Raising a lower bound a few operators at a time: 8 electrons in 6 orbitals of the molecule C#CON with its C2–O bond stretched to 1.55 Å

The molecule C₂H₃NO (SMILES C#CON, with its heavy atoms numbered from the left), with its C2–O bond stretched from 1.30 to 1.55 Å. Bond lengths in Å: O–N 1.45. We keep 8 electrons in 6 localized RHF/6-31G orbitals, and freeze the other 22. Filled in the mean field: 1 = σ(O–N), 2 = sp(N), 3 = p(O), 4 = σ(C2–O). Empty: 5 = σ*(C2–O), 6 = σ*(O–N).

Let a_p and b_p remove an up and a down electron from orbital p, and E_pq = a_p†a_q + b_p†b_q. Then H = Σ h_pq E_pq + ½ Σ (pq|rs) (E_pq E_rs − δ_qr E_ps) is defined by these rounded integrals, with h_pq = h_qp and (pq|rs) = (qp|rs) = (rs|pq). Any others are set to zero. That can drop small repulsion integrals, apart from their mean field, which we add to h. With that and the rounding, this H is only a model of the active space. Energies are in millihartree.
h11 = −4702, h22 = −3391, h33 = −4248, h44 = −4277, h55 = −3390, h66 = −3780, h12 = −153, h14 = −274, h15 = 17, h16 = −403, h24 = −46, h25 = 1, h26 = 209, h45 = 737, h46 = −84, h56 = −2
(11|11) = 741, (11|22) = 473, (11|33) = 602, (11|44) = 501, (11|55) = 480, (11|66) = 682, (22|22) = 757, (22|33) = 305, (22|44) = 285, (22|55) = 273, (22|66) = 543, (33|33) = 776, (33|44) = 594, (33|55) = 569, (33|66) = 545, (44|44) = 721, (44|55) = 674, (44|66) = 454, (55|55) = 677, (55|66) = 440, (66|66) = 697
(12|12) = 24, (13|13) = 42, (14|14) = 29, (15|15) = 22, (16|16) = 203, (25|25) = 4, (26|26) = 41, (34|34) = 44, (35|35) = 26, (36|36) = 24, (45|45) = 196, (46|46) = 21, (56|56) = 18
(11|12) = 16, (11|14) = 35, (11|15) = 3, (11|16) = 65, (11|24) = 7, (11|25) = 3, (11|26) = −43, (11|45) = −144, (11|46) = 31, (11|56) = 7, (22|12) = 22, (22|14) = 8, (22|15) = 5, (22|16) = −142, (22|25) = 31, (22|26) = −8, (22|45) = −32, (22|46) = 27, (22|56) = −6, (33|14) = 28, (33|16) = 183, (33|25) = −9, (33|26) = −34, (33|45) = −183, (33|56) = 24, (44|12) = 10, (44|14) = 35, (44|15) = −28, (44|16) = 139, (44|24) = −9, (44|25) = −16, (44|26) = −30, (44|45) = −67, (44|46) = −3, (44|56) = 3, (55|12) = 5, (55|14) = 21, (55|15) = −20, (55|16) = 136, (55|24) = −10, (55|25) = −19, (55|26) = −27, (55|45) = −36, (55|46) = −8, (55|56) = 10, (66|12) = 11, (66|14) = 18, (66|15) = 8, (66|16) = −4, (66|24) = 5, (66|25) = 10, (66|26) = −29, (66|45) = −130, (66|46) = 26, (66|56) = 11
(12|14) = 7, (12|15) = −4, (12|16) = −13, (12|26) = −28, (12|45) = 6, (12|46) = 3, (12|56) = −5, (13|34) = 19, (13|35) = −8, (13|36) = 29, (14|15) = −20, (14|16) = 20, (14|26) = −6, (14|45) = −19, (14|46) = 20, (14|56) = −17, (15|16) = −5, (15|24) = 3, (15|45) = −7, (15|46) = −15, (15|56) = 18, (16|25) = −13, (16|26) = −9, (16|45) = −74, (16|46) = −9, (16|56) = 11, (24|45) = −9, (25|45) = −6, (25|46) = 3, (26|45) = 9, (34|35) = −28, (34|36) = 9, (35|36) = −4, (45|46) = −6, (45|56) = −13, (46|56) = −16

E₀ is the lowest energy of this finite-basis H for 8 electrons with total spin 0. ⟨H⟩ is linear in the moments γ_pq = ⟨E_pq⟩ and Γ(pq|rs) = ⟨E_pq E_rs⟩ − δ_qr γ_ps, the spin-free one- and two-electron reduced density matrices (RDMs). As H is real, we can take the state to be real, with γ_pq = γ_qp and Γ(pq|rs) = Γ(rs|pq) = Γ(qp|sr). Minimizing ⟨H⟩ over all values of the moments that meet a chosen set of necessary conditions is a semidefinite program, and gives a lower bound (the variational 2-RDM method, or bootstrap).

Our operators are the excitations E_pq, the triplet excitations M_pq = √6 b_p†a_q, the singlet pairs S_pq = b_q a_p + b_p a_q, the triplet pairs T_pq = √6 a_q a_p, the hole pairs S† and T†, and c_p = √2 a_p and c†. The square roots only clear fractions. Averaging a state over all directions of its spin leaves γ and Γ unchanged, so we always do so, for trial states too. Then γ and Γ determine the averages of our operators' products. Normal ordering gives
⟨E_pq†E_rs⟩ = δ_pr γ_qs + Γ(qp|rs)
⟨M_pq†M_rs⟩ = 3δ_pr γ_qs − Γ(qp|rs) − 2Γ(qs|rp)
⟨S_pq†S_rs⟩ = Γ(pr|qs) + Γ(ps|qr)
⟨T_pq†T_rs⟩ = Γ(pr|qs) − Γ(ps|qr)
For holes, add 2δ_pq w_rs + 2δ_rs w_pq − δ_ps w_rq − δ_rq w_ps to each Γ(pq|rs), where w = δ − γ.

The N-representability conditions that we impose are:
- Sum rules, two for the number of electrons and one for the total spin: Σ γ_pp = 8, Σ_r Γ(pq|rr) = 7γ_pq and Σ_r Γ(pr|rq) = −2γ_pq.
- Box bounds: 0 ≤ γ_pp ≤ 2, 0 ≤ Γ(pp|qq) ≤ 4, and any other γ is within ±1 and Γ within ±2.
- ⟨A†A⟩ ≥ 0 for each single operator A above.
- The square O†O has ⟨O†O⟩ ≥ 0 for every real combination O of the operators in a chosen basis, so that their moment matrix ⟨A†B⟩ is positive semidefinite. It has a block for each type of operator, and the constant 1 counts as type E. Complete blocks give the P (S, T), Q (S†, T†) and G (E, M) conditions.

This H is small enough to diagonalize, so we do that first. To make a trial state, we take the main kets of the exact lowest state, and optimize and round their amplitudes. This trial state, which we don't normalize, gives an upper bound. In its kets, pq creates the singlet pair a_p†b_q† + a_q†b_p†, and pp creates a_p†b_p†.
ψ = 500|11 22 33 44⟩ − 62|11 22 33 55⟩ − 59|22 33 44 66⟩ − 17|11 33 44 66⟩ − 9|11 22 44 55⟩ + 9|16 22 33 45⟩ − 8|11 22 44 66⟩ − 8|12 33 44 66⟩ + 8|22 33 55 66⟩ − 7|14 22 33 56⟩ − 7|14 22 33 66⟩ − 6|14 22 33 55⟩ − 5|11 22 33 66⟩ − 5|11 24 33 55⟩ − 5|22 33 44 55⟩ + 4|11 24 33 56⟩ − 4|16 22 33 44⟩ + 4|16 25 33 44⟩ + 3|11 22 33 56⟩ − 3|11 25 33 44⟩ + 2|11 22 44 56⟩ − 2|11 33 45 66⟩ + 2|11 33 55 66⟩ + |12 33 55 66⟩
Its energy is U ≈ −19538.694, and its correlation energy, counted from its first ket, is 60. The orbitals hold 1.97, 2.00, 2.00, 1.97, 0.04 and 0.04 electrons, each rounded separately. By the gap we mean U minus the lower bound, and by a gain or loss a rise or fall of the lower bound. We also solve with complete blocks beforehand, and use that bound and E₀ to judge our progress and decide when to stop.

We start with the operators that come nearest to annihilating ψ, those whose ⟨A†A⟩ in ψ is under 0.2 times its average over all states with this number and spin:
Block E: all but the constant, E11, E22, E33, E44, E51, E52, E53, E54, E61, E62, E63 and E64
Block M: all but M51, M52, M53, M54, M61, M62, M63 and M64
Block S: S15, S16, S25, S26, S35, S36, S45, S46, S55, S56, S66
Block S†: all but S55†, S56† and S66†
Block T: all but T12, T13, T14, T23, T24 and T34
Block T†: all but T15†, T46† and T56†
Block c: c5, c6
Block c†: all but c5† and c6†
The bound is then −21199.

At each step we look for single operators or small groups that would rule out the current minimizer, and shortlist them, mainly by cheap estimates that use ψ. We try each candidate by solving again, and keep the one that raises the bound most per operator. Those that we show or work through are picked afterwards: the winner, and a sample that favours large gains and violations. Choices are made before rounding, and ties or very near ties are broken arbitrarily. Gains, losses and computed bounds follow from the rounded gaps, so a very small gain or loss shows as zero. Moments, matrix entries, weights and other diagnostics are each rounded from unrounded values, so they can disagree in the last digits, or show as zero when small. Numbers are computed in floating point unless they are called proved. Proved bounds are rounded outwards, and the windows between them come from the printed numbers, as do percentages. By the minimizer we mean the optimal moments, taken near their analytic centre if they aren't unique.

In tables, O combines the new operators, and perhaps some already in the basis, so that its square has a negative average at the minimizer.

Steps 1 to 4, showing only what we keep:
step | gap | add | O | ⟨O†O⟩ | in ψ | gain
1 | 1660 | E61 | E15 − E16 − E61 | −6.0 | 1.5 | 786
2 | 874 | S55† | S22† + S33† + S55† | −12 | 3.8 | 492
3 | 382 | S66† | S22† + S33† + S66† | −12 | 3.5 | 182
4 | 199.7 | S56† | S56† + 0.8 S24† − 0.8 S33† | −11 | 1.9 | 133.3

The dual solution is a certificate: it writes ⟨H⟩ as the bound plus nonnegative terms, such as weighted squares. A term's slack is its value in ψ, so the slacks add up to the gap and show where the bound, or ψ, falls short. In a tight certificate, an operator's square can therefore have a large weight only if the operator nearly annihilates ψ. A certificate's split into squares isn't unique, so squares that we quote in different places can come from different splits.

Step 5. The gap is 66.4. We try 24 candidates, and show 8.
Terms with most slack, taking at most one from each block: 12(2 + Γ(26|45)) has 24; the square of E45 − 0.56 E16 − 0.29 E61 + 0.21 E25 + … with weight 207 has 21.
The off-diagonal moments that lower the minimizer's energy most, relative to ψ, are Γ(16|45) = 0.39 (0.10 in ψ; coefficient −148 in ⟨H⟩, counting every term with this moment), Γ(26|45) = −2 (−0.02 in ψ; coefficient 18 in ⟨H⟩) and Γ(45|45) = −0.38 (−0.24 in ψ; coefficient 196 in ⟨H⟩).
add | O | ⟨O†O⟩ | in ψ | gain
E52 | E46 − 0.6 E52 | −1.6 | 0.73 | 20.9
E54 | E26 + 0.6 E54 | −1.7 | 0.69 | 47.5
M52 | M46 − 0.3 M52 | −0.69 | 0.51 | 17.4
M54 | M26 + 0.3 M54 | −0.50 | 0.57 | 17.1
M64 | M25 − 0.3 M64 | −0.74 | 0.49 | 21.8
S44 | S55 + 0.2 S44 | −0.058 | 0.026 | 2.7
T24 | T56 − 0.5 T24 | −2.4 | 1.5 | 19.1
T56† | T24† − 0.5 T56† | −2.5 | 1.4 | 22.4
We keep E54, which moves an electron from σ(C2–O) to σ*(C2–O). To see why E45 and E54 go together, note that E45|11 22 33 55⟩ = E54|11 22 33 44⟩. These kets have amplitudes −62 and 500 in ψ, so they cancel in E45 + 0.12 E54. Its square averages to 0.0057 in ψ, against 0.036 for E45 alone. The new certificate has E54 in the square of E45 − 0.7 E16 + 0.24 E25 + 0.2 E54 + 0.15 E26 + …, with weight 199, and its cross terms with E54 supply 12 of the coefficient 18 of Γ(26|45) in ⟨H⟩.

Step 6. The gap is 18.88. We try 28 candidates, and show 11.
(a) The minimizer has γ55 = 0.066 (0.036 in ψ) and γ15 = 0.015 (0.000 in ψ; coefficient 34 in ⟨H⟩). For A = T45†, B = T14†, C = T15† and D = T25†,
⟨A†A⟩ = 6 − 3γ44 − 3γ55 + Γ(44|55) − Γ(45|54) = 0.000
⟨A†B⟩ = 3γ15 + Γ(14|45) − Γ(15|44) = −0.002, ⟨B†B⟩ = 6 − 3γ11 − 3γ44 + Γ(11|44) − Γ(14|41) = 0.029
⟨A†C⟩ = −3γ14 + Γ(14|55) − Γ(15|54) = −0.023, ⟨B†C⟩ = −3γ45 + Γ(11|45) − Γ(14|51) = 0.041, ⟨C†C⟩ = 6 − 3γ11 − 3γ55 + Γ(11|55) − Γ(15|51) = 0.098
⟨A†D⟩ = −3γ24 + Γ(24|55) − Γ(25|54) = −0.002, ⟨B†D⟩ = Γ(12|45) − Γ(15|42) = 0.003, ⟨C†D⟩ = −3γ12 + Γ(12|55) − Γ(15|52) = −0.027, ⟨D†D⟩ = 6 − 3γ22 − 3γ55 + Γ(22|55) − Γ(25|52) = 0.026
So O = A − 0.5B + 0.5C + 0.5D has ⟨O†O⟩ = −0.020, against 0.012 in ψ.
Adding T15† gains 0.66.
(b) The minimizer has Γ(45|45) = −0.291 (−0.24 in ψ; coefficient 196 in ⟨H⟩), Γ(55|55) = 0.024 (0.032 in ψ) and Γ(44|44) = 1.94. For O = S55 + 0.15 S44,
⟨O†O⟩ = 2Γ(55|55) + 0.045Γ(44|44) + 0.6Γ(45|45) = 0.048 + 0.087 − 0.175 = −0.040, against 0.0062 in ψ.
Adding S44 gains 1.57.
Gains from other candidates: E11 → 0.15; E11 and E44 → 7.83; E44 → 0.29; E62 → 1.80; E64 → 0.22; M52 → 0.07; M61 → 0.67; S11 → 0.37; S12 → 0.03.
We keep E11 and E44. The sum E11 + E66 counts the electrons in σ(O–N) and σ*(O–N) together, and that number fluctuates much less than its parts: its variance is 0.0079 in ψ, against 0.059 for E11 alone. The new certificate has E11 in the square of E16 + 0.84 E45 − 0.77 E66 − 0.76 E11 + …, with weight 86.

Step 7. The gap is 11.05. We try 28 candidates, and show 10.
Slack in each block or other part of the certificate, leaving out any that rounds to zero: E 3.8, M 4.1, S† 2.7, T† 0.5.
Terms with most slack: the square of M11 + 0.35 M65 − 0.27 M12 − 0.25 M14 + … with weight 84 has 2.2; the square of E16 − 0.45 E45 − 0.28 E25 + 0.27 E55 + … with weight 260 has 1.7.
(a) The minimizer has Γ(15|46) = 0.06 (−0.01 in ψ; coefficient −30 in ⟨H⟩) and Γ(44|55) = 0.030 (0.007 in ψ). For A = M45, B = M16, C = M54 and D = M61,
⟨A†A⟩ = 3γ55 − 2Γ(44|55) − Γ(45|54) = 0.109
⟨A†B⟩ = −2Γ(14|56) − Γ(16|54) = −0.009, ⟨B†B⟩ = 3γ66 − 2Γ(11|66) − Γ(16|61) = 0.100
⟨A†C⟩ = −3Γ(45|45) = 0.79, ⟨B†C⟩ = −2Γ(15|46) − Γ(16|45) = −0.23, ⟨C†C⟩ = 3γ44 − 2Γ(44|55) − Γ(45|54) = 5.83
⟨A†D⟩ = −2Γ(15|46) − Γ(16|45) = −0.23, ⟨B†D⟩ = −3Γ(16|16) = 0.73, ⟨C†D⟩ = −2Γ(14|56) − Γ(16|54) = −0.01, ⟨D†D⟩ = 3γ11 − 2Γ(11|66) − Γ(16|61) = 5.84
So O = A − 0.9B − 0.2C + 0.15D has ⟨O†O⟩ = −0.094, against 0.034 in ψ.
Adding M54 and M61 gains 1.60, and separately they gain 0.37 and 0.90.
(b) The minimizer has Γ(15|26) = −0.18 (−0.02 in ψ; coefficient 0 in ⟨H⟩). For A = E15, B = E26 and C = E62,
⟨A†A⟩ = γ55 + Γ(15|51) = 0.017
⟨A†B⟩ = Γ(15|62) = −0.003, ⟨B†B⟩ = γ66 + Γ(26|62) = 0.022
⟨A†C⟩ = Γ(15|26) = −0.183, ⟨B†C⟩ = Γ(26|26) = −0.11, ⟨C†C⟩ = γ22 + Γ(26|62) = 1.95
So O = A + 0.6B + 0.1C has ⟨O†O⟩ = −0.0090, against 0.011 in ψ.
Adding E62 gains 1.59.
Gains from other candidates: E22 → 1.35; E33 → 0.16; E51 → 0.45; M51 → 0.19; M61 → 0.90; M63 → 0.07; S11, S33 and S44 → 0.48; S44 → 0.06.
We keep E62, which moves an electron from sp(N) to σ*(O–N).

Step 8. The gap is 9.46. We try 26 candidates, and show 10.
(a) The minimizer has Γ(44|55) = 0.026 (0.007 in ψ) and Γ(45|45) = −0.260 (−0.243 in ψ; coefficient 196 in ⟨H⟩). For A = M45, B = M54 and C = M61,
⟨A†A⟩ = 3γ55 − 2Γ(44|55) − Γ(45|54) = 0.105
⟨A†B⟩ = −3Γ(45|45) = 0.779, ⟨B†B⟩ = 3γ44 − 2Γ(44|55) − Γ(45|54) = 5.84
⟨A†C⟩ = −2Γ(15|46) − Γ(16|45) = −0.25, ⟨B†C⟩ = −2Γ(14|56) − Γ(16|54) = −0.01, ⟨C†C⟩ = 3γ11 − 2Γ(11|66) − Γ(16|61) = 5.85
So O = A − 0.13B + 0.04C has ⟨O†O⟩ = −0.0094, against 0.0065 in ψ.
Adding M54 and M61 gains 1.35, and separately they gain 0.26 and 0.59.
(b) The minimizer has Γ(16|25) = 0.14 (0.03 in ψ; coefficient −26 in ⟨H⟩) and Γ(16|61) = −0.008 (−0.002 in ψ; coefficient 203 in ⟨H⟩). For A = E16, B = E45, C = E52 and D = E61,
⟨A†A⟩ = γ66 + Γ(16|61) = 0.0386
⟨A†B⟩ = Γ(16|54) = −0.0271, ⟨B†B⟩ = γ55 + Γ(45|54) = 0.041
⟨A†C⟩ = Γ(16|25) = 0.136, ⟨B†C⟩ = Γ(25|45) = 0.038, ⟨C†C⟩ = γ22 + Γ(25|52) = 1.95
⟨A†D⟩ = Γ(16|16) = −0.248, ⟨B†D⟩ = Γ(16|45) = 0.107, ⟨C†D⟩ = Γ(16|52) = −0.01, ⟨D†D⟩ = γ11 + Γ(16|61) = 1.96
So O = A + 0.4B − 0.1C + 0.1D has ⟨O†O⟩ = −0.0085, against 0.014 in ψ.
Adding E52 gains 0.93.
Gains from other candidates: E22 → 0.81; E64 → 0.47; M61 → 0.59; M63 → 0.08; S11 and S22 → 0.20; S11, S33 and S44 → 0.38; T15† → 0.35; T56† → 0.43.
We keep E52, which moves an electron from sp(N) to σ*(C2–O).

Step 9. The gap is 8.53. We try 27 candidates, and show 9.
(a) The minimizer has Γ(35|35) = −0.089 (−0.03 in ψ; coefficient 26 in ⟨H⟩), Γ(45|45) = −0.2599 (−0.243 in ψ; coefficient 196 in ⟨H⟩), Γ(11|11) = 1.96, Γ(13|13) = 0.01, Γ(14|14) = 0.01, Γ(15|15) = −0.03, Γ(33|33) = 1.99, Γ(34|34) = 0.01, Γ(44|44) = 1.96 and Γ(55|55) = 0.0359. For O = S55 + 0.13 S44 + 0.04 S33 + 0.01 S11,
⟨O†O⟩ = 2Γ(55|55) + 0.0338Γ(44|44) + 0.0032Γ(33|33) + 0.0002Γ(11|11) + 0.52Γ(45|45) + 0.16Γ(35|35) + 0.04Γ(15|15) + 0.0208Γ(34|34) + 0.0052Γ(14|14) + 0.0016Γ(13|13) = 0.1448 (diagonal) − 0.1503 (cross terms) = −0.0055, against 0.0043 in ψ.
Adding S11, S33 and S44 gains 0.66, and separately they gain 0.13, 0.00 and 0.12.
(b) The minimizer has Γ(11|66) = 0.023 (0.012 in ψ) and Γ(15|26) = −0.06 (−0.02 in ψ; coefficient 0 in ⟨H⟩). For A = M16, B = M25 and C = M61,
⟨A†A⟩ = 3γ66 − 2Γ(11|66) − Γ(16|61) = 0.095
⟨A†B⟩ = −2Γ(12|56) − Γ(16|52) = −0.008, ⟨B†B⟩ = 3γ55 − 2Γ(22|55) − Γ(25|52) = 0.012
⟨A†C⟩ = −3Γ(16|16) = 0.746, ⟨B†C⟩ = −2Γ(15|26) − Γ(16|25) = 0.07, ⟨C†C⟩ = 3γ11 − 2Γ(11|66) − Γ(16|61) = 5.85
So O = A + 0.7B − 0.14C has ⟨O†O⟩ = −0.018, against 0.0075 in ψ.
Adding M61 gains 0.49.
Gains from other candidates: E22 → 0.43; E33 → 0.16; E64 → 0.48; M51 → 0.14; M54 and M61 → 1.53; M64 → 0.17; T15† and T46† → 0.45.
We keep M54 and M61. Note that M45|11 22 33 55⟩ = −M54|11 22 33 44⟩. These kets have amplitudes −62 and 500 in ψ, so they cancel in M45 − 0.12 M54. Its square averages to 0.0033 in ψ, against 0.094 for M45 alone. The new certificate has M54 in the square of M45 − 0.73 M16 + 0.39 M44 − 0.13 M54 + …, with weight 26, and its cross terms with M54 supply −10 of the coefficient −30 of Γ(15|46) in ⟨H⟩.

Step 10. The gap is 7.00. We try 25 candidates, and show 7.
Slack by part: E 3.0, M 1.8, S† 1.7, T† 0.5.
Terms with most slack: the square of E16 − 0.82 E66 + 0.82 E55 + 0.75 E44 + … with weight 88 has 1.2; the square of S33† + 0.73 S22† + 0.65 S44† + 0.59 S11† + … with weight 57 has 1.1.
Off the diagonal, the energy is lowered most by γ26 = −0.014 (0.000 in ψ; coefficient 418 in ⟨H⟩), Γ(33|45) = 0.013 (−0.001 in ψ; coefficient −366 in ⟨H⟩), Γ(11|45) = 0.016 (−0.001 in ψ; coefficient −288 in ⟨H⟩) and Γ(11|46) = −0.07 (0.00 in ψ; coefficient 62 in ⟨H⟩).
add | O | ⟨O†O⟩ | in ψ | gain
E22 | E45 − 0.6 E16 − 0.3 E11 + 0.3 E22 + 0.16 E54 − 0.13 E61 | −0.0048 | 0.0071 | 0.82
M53 | M31 − 0.8 M36 + 0.7 M35 + 0.3 M13 − 0.04 M53 | −0.0014 | 0.010 | 0.01
M64 | M16 − 0.5 M44 + 0.3 M26 + 0.3 M66 − 0.11 M61 + 0.04 M64 | −0.0038 | 0.0083 | 0.14
S11, S33, S44 | S55 + 0.9 S66 + 0.1 S11 + 0.1 S33 + 0.1 S44 | −0.050 | 0.036 | 0.65
S11, S44 | S55 + 0.9 S66 + 0.14 S44 + 0.1 S11 | −0.035 | 0.016 | 0.29
S33, S44 | S55 + 0.4 S66 + 0.13 S44 + 0.06 S33 | −0.014 | 0.023 | 0.32
T46† | T16† + T26† + 0.7 T12† + 0.3 T46† | −0.0054 | 0.0038 | 0.21
We keep E22, which counts the electrons in sp(N). Note that E44|11 22 33 44⟩ = E22|11 22 33 44⟩. So this ket of ψ is annihilated by E44 − E22. Its square averages to 0.070 in ψ, against 3.9 for E44 alone. The new certificate has E22 in the square of E16 − 0.66 E45 + 0.4 E44 − 0.26 E22 + …, with weight 183.

Step 11. The gap is 6.18. We try 22 candidates, and show 9.
add | O | ⟨O†O⟩ | in ψ | gain
1 | (no short one found with round coefficients and a sizeable violation) | – | – | 1.01
E33 | E16 − 0.8 E45 + 0.43 E33 − 0.41 E22 + 0.17 E61 − 0.16 E54 | −0.0035 | 0.0045 | 1.01
E51 | E45 + 0.4 E16 − 0.3 E15 + 0.11 E54 − 0.03 E51 − 0.03 E52 | −0.00081 | 0.0017 | 0.38
M62 | M16 − 0.9 M26 − 0.9 M45 − 0.16 M61 + 0.14 M54 + 0.08 M62 | −0.019 | 0.0092 | 0.25
S11, S14, S44 | S55 + S66 + 0.14 S11 − 0.1 S14 + 0.1 S44 | −0.061 | 0.022 | 0.32
S11, S33, S44 | S55 + 0.9 S66 + 0.1 S11 + 0.1 S33 + 0.1 S44 | −0.062 | 0.036 | 0.46
S11, S44 | S55 + S66 + 0.14 S11 + 0.1 S44 | −0.046 | 0.022 | 0.18
T15†, T46† | T45† − 0.8 T16† + 0.4 T15† − 0.4 T46† | −0.012 | 0.0063 | 0.61
T56† | T45† + 0.4 T24† + 0.3 T14† + 0.02 T56† | −0.0016 | 0.0047 | 0.02
We keep the constant.

Step 12. The gap is 5.17. We try 20 candidates, and show 8.
Terms with most slack: the square of E11 + 0.97 E66 − 0.83 E16 − 2.49 + … with weight 113 has 1.0; the square of M11 − 0.86 M44 + 0.49 M21 − 0.42 M16 + … with weight 30 has 0.7.
Off the diagonal, the energy is lowered most by Γ(16|33) = −0.037 (−0.028 in ψ; coefficient 366 in ⟨H⟩), Γ(33|45) = 0.008 (−0.001 in ψ; coefficient −366 in ⟨H⟩), Γ(11|46) = −0.05 (0.00 in ψ; coefficient 62 in ⟨H⟩) and γ26 = −0.007 (0.000 in ψ; coefficient 418 in ⟨H⟩).
add | O | ⟨O†O⟩ | in ψ | gain
E51 | E15 + 0.8 E26 − 0.6 E45 − 0.1 E54 + 0.05 E51 + 0.04 E62 | −0.0028 | 0.0038 | 0.42
E64 | E16 − 0.5 E46 + 0.4 E45 + 0.11 E61 − 0.04 E64 − 0.03 E52 | −0.00091 | 0.0020 | 0.52
M62 | M16 − 0.9 M26 − 0.14 M61 + 0.06 M62 + 0.03 M54 | −0.0090 | 0.0038 | 0.21
S11 | S66 + 0.4 S55 + 0.13 S11 | −0.0050 | 0.026 | 0.01
S11, S14, S44 | S55 + S66 + 0.1 S11 − 0.1 S14 + 0.1 S44 | −0.068 | 0.024 | 0.48
S11, S44 | S55 + 0.9 S66 + 0.14 S11 + 0.1 S44 | −0.056 | 0.022 | 0.33
T15† | T45† − 0.5 T16† + 0.2 T15† | −0.0016 | 0.0033 | 0.06
T15†, T46† | T45† − 0.7 T16† + 0.3 T15† − 0.3 T46† | −0.0093 | 0.0028 | 0.40
We keep E64, which moves an electron from σ(C2–O) to σ*(O–N).

Step 13. The gap is 4.65. We try 19 candidates.
Slack by part: E 2.55, M 1.18, S† 0.73, T† 0.19.
As a check, we then solve for each operator not yet in block E, with these gains: E33 → 0.00; E51 → 0.48; E53 → 0.01; E63 → 0.01.
And for each not yet in block M: M51 → 0.20; M52 → 0.07; M53 → 0.01; M62 → 0.19; M63 → 0.01; M64 → 0.05.
And for each not yet in block S: S11 → 0.06; S12 → 0.00; S13 → 0.00; S14 → 0.00; S22 → 0.00; S23 → 0.00; S24 → 0.00; S33 → 0.00; S34 → 0.00; S44 → 0.09.
And for each not yet in block T†: T15† → 0.05; T46† → 0.13; T56† → 0.03.
The best of these is also the best of our candidates. We keep E51, which moves an electron from σ(O–N) to σ*(C2–O).

Step 14. The gap is 4.17. We try 17 candidates, and show 9.
(a) The minimizer has γ55 = 0.040 (0.036 in ψ). For A = T45†, B = T15† and C = T46†,
⟨A†A⟩ = 6 − 3γ44 − 3γ55 + Γ(44|55) − Γ(45|54) = 0.0001
⟨A†B⟩ = −3γ14 + Γ(14|55) − Γ(15|54) = −0.0089, ⟨B†B⟩ = 6 − 3γ11 − 3γ55 + Γ(11|55) − Γ(15|51) = 0.087
⟨A†C⟩ = −3γ56 + Γ(44|56) − Γ(45|64) = 0.003, ⟨B†C⟩ = Γ(14|56) − Γ(16|54) = 0.054, ⟨C†C⟩ = 6 − 3γ44 − 3γ66 + Γ(44|66) − Γ(46|64) = 0.09
So O = A + 0.2B − 0.1C has ⟨O†O⟩ = −0.0018, against 0.0020 in ψ.
Adding T15† and T46† gains 0.32, and separately they gain 0.04 and 0.11.
(b) The minimizer has Γ(56|56) = −0.014 (0.006 in ψ; coefficient 18 in ⟨H⟩), Γ(11|11) = 1.96, Γ(14|14) = 0.01, Γ(15|15) = −0.04, Γ(16|16) = −0.24, Γ(44|44) = 1.96, Γ(45|45) = −0.25, Γ(46|46) = −0.04, Γ(55|55) = 0.034 and Γ(66|66) = 0.034. For O = S55 + 0.9 S66 + 0.1 S11 + 0.1 S44,
⟨O†O⟩ = 2Γ(55|55) + 1.62Γ(66|66) + 0.02Γ(11|11) + 0.02Γ(44|44) + 3.6Γ(56|56) + 0.4Γ(15|15) + 0.4Γ(45|45) + 0.36Γ(16|16) + 0.36Γ(46|46) + 0.04Γ(14|14) = 0.201 (diagonal) − 0.267 (cross terms) = −0.066, against 0.020 in ψ.
Adding S11 and S44 gains 0.45, and separately they gain 0.05 and 0.13.
Gains from other candidates: M51 → 0.06; M52 → 0.06; M62 → 0.18; S11 → 0.05; S11, S33 and S44 → 0.60; S44 → 0.13; T15† → 0.04.
We keep S11 and S44. Note that S66|22 33 44 66⟩ = S11|11 22 33 44⟩. These kets have amplitudes −59 and 500 in ψ, so they cancel in S66 + 0.12 S11. Its square averages to 0.010 in ψ, against 0.064 for S66 alone. The new certificate has S11 in the square of S55 + 0.76 S66 − 0.31 S45 + 0.1 S11 + …, with weight 13, and its cross terms with S11 supply 5.3 of the coefficient 22 of Γ(15|15) in ⟨H⟩.

Step 15. The gap is 3.72. We try 22 candidates, and show 9.
Terms with most slack: the square of E11 + E66 − 0.73 E44 − 1.92 + … with weight 100 has 0.7; the square of S33† + 0.38 S22† + 0.29 S11† + 0.21 S44† + … with weight 123 has 0.39; the square of M11 − 0.81 M16 − 0.79 M44 + 0.72 M45 + … with weight 21 has 0.39.
(a) The minimizer has Γ(35|63) = 0.0013 (−0.0007 in ψ; coefficient −8 in ⟨H⟩) and Γ(35|35) = −0.065 (−0.035 in ψ; coefficient 26 in ⟨H⟩). For A = E35, B = E36 and C = E53,
⟨A†A⟩ = γ55 + Γ(35|53) = 0.00287
⟨A†B⟩ = γ56 + Γ(35|63) = 0.00115, ⟨B†B⟩ = γ66 + Γ(36|63) = 0.00249
⟨A†C⟩ = Γ(35|35) = −0.0648, ⟨B†C⟩ = Γ(35|36) = 0.0084, ⟨C†C⟩ = γ33 + Γ(35|53) = 1.96
So O = A − 0.6B + 0.035C has ⟨O†O⟩ = −0.00010, against 0.00081 in ψ.
Adding E53 gains 0.00.
(b) The minimizer has γ55 = 0.040 (0.036 in ψ) and γ66 = 0.041 (0.036 in ψ). For A = T45†, B = T16†, C = T15† and D = T46†,
⟨A†A⟩ = 6 − 3γ44 − 3γ55 + Γ(44|55) − Γ(45|54) = 0.0003
⟨A†B⟩ = Γ(14|65) − Γ(15|64) = 0.0004, ⟨B†B⟩ = 6 − 3γ11 − 3γ66 + Γ(11|66) − Γ(16|61) = 0.001
⟨A†C⟩ = −3γ14 + Γ(14|55) − Γ(15|54) = −0.0111, ⟨B†C⟩ = −3γ56 + Γ(11|56) − Γ(15|61) = 0.000, ⟨C†C⟩ = 6 − 3γ11 − 3γ55 + Γ(11|55) − Γ(15|51) = 0.085
⟨A†D⟩ = −3γ56 + Γ(44|56) − Γ(45|64) = 0.0039, ⟨B†D⟩ = −3γ14 + Γ(14|66) − Γ(16|64) = −0.010, ⟨C†D⟩ = Γ(14|56) − Γ(16|54) = 0.052, ⟨D†D⟩ = 6 − 3γ44 − 3γ66 + Γ(44|66) − Γ(46|64) = 0.086
So O = A − 0.7B + 0.3C − 0.3D has ⟨O†O⟩ = −0.0069, against 0.0028 in ψ.
Adding T15† and T46† gains 0.51, and separately they gain 0.09 and 0.12.
Gains from other candidates: E53 and E63 → 0.01; M51 → 0.09; M52 → 0.07; M53 → 0.00; M62 → 0.21; S22 → 0.07; S33 → 0.15.
We keep T15† and T46†.

Step 16. The gap is 3.21. We try 19 candidates, and show 8.
(a) The minimizer has γ66 = 0.040 (0.036 in ψ). For A = T16†, B = T26† and C = T56†,
⟨A†A⟩ = 6 − 3γ11 − 3γ66 + Γ(11|66) − Γ(16|61) = 0.00053
⟨A†B⟩ = −3γ12 + Γ(12|66) − Γ(16|62) = 0.00087, ⟨B†B⟩ = 6 − 3γ22 − 3γ66 + Γ(22|66) − Γ(26|62) = 0.0028
⟨A†C⟩ = −3γ15 + Γ(15|66) − Γ(16|65) = −0.033, ⟨B†C⟩ = −3γ25 + Γ(25|66) − Γ(26|65) = 0.057, ⟨C†C⟩ = 6 − 3γ55 − 3γ66 + Γ(55|66) − Γ(56|65) = 5.79
So O = A − 0.5B + 0.01C has ⟨O†O⟩ = −0.00029, against 0.0031 in ψ.
Adding T56† gains 0.03.
(b) The minimizer has Γ(36|63) = −0.0374 (−0.0353 in ψ; coefficient 24 in ⟨H⟩) and Γ(35|53) = −0.0369 (−0.0350 in ψ; coefficient 26 in ⟨H⟩). For A = E35, B = E36, C = E53 and D = E63,
⟨A†A⟩ = γ55 + Γ(35|53) = 0.0023
⟨A†B⟩ = γ56 + Γ(35|63) = 0.00084, ⟨B†B⟩ = γ66 + Γ(36|63) = 0.0022
⟨A†C⟩ = Γ(35|35) = −0.057, ⟨B†C⟩ = Γ(35|36) = 0.010, ⟨C†C⟩ = γ33 + Γ(35|53) = 1.96
⟨A†D⟩ = Γ(35|36) = 0.010, ⟨B†D⟩ = Γ(36|36) = −0.055, ⟨C†D⟩ = Γ(35|63) = 0.00, ⟨D†D⟩ = γ33 + Γ(36|63) = 1.96
So O = A − B + 0.03C − 0.03D has ⟨O†O⟩ = −0.0016, against 0.00038 in ψ.
Adding E53 and E63 gains 0.01.
Gains from other candidates: M51 → 0.07; M62 → 0.17; M63 → 0.00; S12 → 0.02; S22, S24 and S33 → 0.29; S33 → 0.13.
We keep M62, which moves an electron from sp(N) to σ*(O–N) and flips its spin.

Step 17. The gap is 3.04. We try 18 candidates, and show 8.
add | O | ⟨O†O⟩ | in ψ | gain
E53, E63 | E35 − E36 + 0.03 E53 − 0.03 E63 | −0.0014 | 0.00038 | 0.01
M51, M52, M64 | M45 + 0.2 M16 − 0.12 M54 + 0.02 M52 + 0.01 M51 + 0.01 M64 | −0.0023 | 0.0016 | 0.25
M52 | M45 − 0.13 M54 + 0.02 M52 + 0.02 M61 | −0.0011 | 0.0026 | 0.10
S12, S22, S33 | S66 − 0.4 S45 + 0.12 S11 − 0.04 S12 + 0.04 S22 + 0.03 S33 | −0.0042 | 0.0047 | 0.25
S22, S33 | S55 + S66 + 0.14 S44 + 0.13 S11 + 0.05 S33 + 0.04 S22 | −0.015 | 0.011 | 0.20
S24 | S55 + 0.4 S66 − 0.2 S56 + 0.13 S44 + 0.07 S11 − 0.04 S24 | −0.0020 | 0.0062 | 0.06
S33 | S55 + 0.6 S66 + 0.14 S44 + 0.1 S11 + 0.04 S33 | −0.0051 | 0.0094 | 0.13
T56† | T12† + 0.7 T16† − 0.3 T24† + 0.2 T14† + 0.02 T56† | −0.0016 | 0.0017 | 0.05
We keep S33, which takes a singlet pair from p(O). The new certificate has S33 in the square of S55 + 0.54 S66 − 0.32 S45 + 0.04 S33 + …, with weight 21.

With 21 operators added, the bound is −19541.603 and the gap is 2.909. We stop here, because little is left to gain in this way.

Gains from completing one block: E → 0.013; M → 0.253; S → 0.267; T → 0.000; T† → 0.053.
Completing every block, which gives all of P, Q and G, would leave a gap of 2.421. Adding the T1 and T2 conditions as well, ⟨O†O + OO†⟩ ≥ 0 for every cubic O, would leave 0.355.

To see which of the first 16 choices still matter, we take each out of the final basis in turn:
operators | gain when added | loss if removed now
E61 | 786 | 26.87
S55† | 492 | 2.72
S66† | 182 | 6.13
S56† | 133.3 | 0.69
E54 | 47.5 | 27.4
E11, E44 | 7.83 | 2.31
E62 | 1.59 | 1.56
E52 | 0.93 | 0.96
M54, M61 | 1.53 | 2.61
E22 | 0.82 | 0.97
1 | 1.01 | 0.67
E64 | 0.52 | 0.62
E51 | 0.48 | 0.41
S11, S44 | 0.45 | 0.82
T15†, T46† | 0.51 | 0.43
M62 | 0.17 | 0.17

The sum-of-squares certificate for the conditions that we chose, rounded to rational numbers and verified in exact arithmetic, proves E₀ ≥ −19541.603. These are some of its main squares:
weight | operator | slack
452 | E16 − 0.39 E22 − 0.36 E66 + 1.51 + … | 0.38
409 | E45 + 0.23 E55 + 0.21 E44 − 0.69 + … | 0.34
92 | M55 + 0.95 M44 + 0.94 M66 + 0.91 M11 + … | 0.03
86 | M16 − 0.19 M11 − 0.12 M61 + 0.1 M26 + … | 0.16
54 | E11 + 0.99 E66 − 0.74 E44 − 1.77 + … | 0.57
49 | M45 + 0.28 M66 + 0.27 M11 + 0.17 M22 + … | 0.12
Since E16 puts an electron into the nearly full σ(O–N), it nearly annihilates ψ, and its square averages to only 0.034 there.

With the trial state, we have proved −19541.603 ≤ E₀ ≤ −19538.693, a window of 2.910, or 4.9% of ψ's correlation energy. Our earlier diagonalization gave E₀ ≈ −19539.020, so the lower bound is off by 2.583 and the upper by 0.327.